The transverse-field Ising model on a polyhedron of 12 triangles and 2 quadrilaterals, at Γ = 2

With Pauli matrices on 10 sites, H = C − Γ Σ Xᵢ and C = Σ J ZᵢZⱼ over 22 bonds:
J = 1 on the path 1–2–…–10, 1–3, 1–7, 2–6, 3–5, 3–6, 3–7, 4–7, 4–9, 5–9, 6–9, 6–10, 7–9, 8–10
Bound the lowest energy E₀.

Bounds are rounded outwards (lower ones down, upper ones up), and the values g(b) are rounded down before they are summed. Errors come from the printed bounds.

C is least, −10, in 12 configurations, such as {1,4,6,8} down, which frustrates 2–3, 3–5, 3–7, 5–9, 7–9, 9–10. So −10 − 10×2 = −30 ≤ E₀ ≤ −20, the energy with every X = 1. Give each site half of its bonds' energy, of size at most ½Σ|J|. Xᵢ anticommutes with that, so E₀ ≥ −4×√(2² + 1.5²) − 2×√(2² + 2²) − 4×√(2² + 3²) ≥ −30.080. That ignores frustration. Sharing out only 0.45C, and bounding the rest by C's minimum, E₀ ≥ −0.55×10 − 4×√(2² + 0.675²) − 2×√(2² + 0.9²) − 4×√(2² + 1.35²) ≥ −27.982.

No off-diagonal element is positive, so E₀ ≥ min Hψ/ψ over configurations, for any ψ > 0 (Barta). Take ψ = r^(C/2) with r = 0.831. If flipping site i raises C by 2bᵢ, then Hψ/ψ = Σ g(bᵢ) with g(b) = −b/2 − 2×0.831ᵇ, which is at least −3.659 at b = 6, −2.954 at 4, −2.648 at 3, −2.382 at 2, −2.162 at 1, −2 at 0, −1.907 at −1, −1.897 at −2, −1.986 at −3, −2.194 at −4, −3.074 at −6. The worst configuration at each value of C:
C | configurations | down spins of the worst | Hψ/ψ
−10 | 12 | {1,4,6,8} | g(6) + g(4) + 2g(3) + g(2) + 2g(1) + 3g(0) ≥ −24.615
−8 | 24 | {1,2,4,6,8} | 2g(4) + g(3) + 2g(2) + 2g(1) + 2g(0) + g(−1) ≥ −23.551
−6 | 78 | {1,3,6,8} | g(4) + 2g(3) + 2g(2) + 2g(1) + g(0) + 2g(−2) ≥ −23.132
−4 | 160 | {1,4,6} | g(6) + g(4) + g(3) + g(1) + 3g(0) + g(−1) + g(−2) + g(−3) ≥ −23.213
−2 | 204 | {1,6,8} | g(6) + 2g(3) + 2g(1) + g(0) + 3g(−2) + g(−4) ≥ −23.164
0 | 184 | {1,3,6} | g(4) + g(3) + g(2) + g(1) + 2g(0) + g(−1) + g(−2) + g(−3) + g(−4) ≥ −22.13
2 | 124 | {1,4,8} | g(4) + 2g(3) + g(0) + 2g(−1) + 3g(−2) + g(−6) ≥ −22.829
4 | 96 | {1,6} | g(6) + g(3) + g(1) + g(−1) + 3g(−2) + g(−3) + 2g(−4) ≥ −22.441
6 | 62 | {1,2,4} | g(4) + 2g(1) + g(0) + 2g(−2) + 2g(−3) + 2g(−4) ≥ −21.432
8 | 40 | {1,4} | g(4) + g(3) + g(−1) + 3g(−2) + 2g(−3) + g(−4) + g(−6) ≥ −22.44
10 | 22 | {1,8} | 2g(3) + 2g(−1) + g(−2) + 4g(−4) + g(−6) ≥ −22.857
14 | 8 | {4} | g(4) + g(−2) + 4g(−3) + 3g(−4) + g(−6) ≥ −22.451
16 | 8 | {1} | g(3) + g(−1) + 2g(−3) + 4g(−4) + 2g(−6) ≥ −23.451
22 | 2 | {} | 4g(−3) + 2g(−4) + 4g(−6) ≥ −24.628
So Barta's bound is E₀ ≥ −24.628.

The eigenvector certifies −22.18058 ≤ E₀ ≤ −22.18057. It has mean X ≈ 0.90, and weight ≈ 0.13 on the 12 minima of C. Optimized Barta and Rayleigh bounds, with sizes counted after symmetry, and errors from that upper end relative to the 2.18057 that it gains below −20:
  log ψ ∝ C (1 parameter): −24.614 (112%) and −22.070 (5.1%)
  a weight per bond (8 parameters): −24.022 (84%) and −22.092 (4.1%)
  + ZᵢZⱼ at distance 2 (15 parameters): −22.568 (18%) and −22.1767 (0.18%)
  + all ZᵢZⱼ (16 parameters): −22.449 (12%) and −22.1781 (0.11%)
  + any function of each bᵢ (27 parameters): −22.302 (5.6%) and −22.17971 (0.039%)
Minimizing ⟨H⟩ subject only to ⟨O†O⟩ ≥ 0 needs no enumeration. It gives −22.388 (9.5%; 52 moments) with O spanned by 1 and single Paulis, −22.388 (9.5%; 136 moments) with bond ZZ too and −22.1873 (0.31%; 936 moments, 0.8 s) with all bond strings.

The two simple lower bounds at other fields, each retuned, with wC shared out among the sites and the rest bounded by C's minimum:
Γ | w | anticommutation ≥ | r | Barta ≥ | E₀ ≤
0.25 | 0.05 | −12.25 | 0.59 | −11.28 | −10.69
1 | 0.2 | −19.00 | 0.75 | −16.41 | −14.24
3 | 0.65 | −36.97 | 0.8727 | −33.58 | −31.50
10 | 1 | −102.61 | 0.9539 | −101.36 | −100.50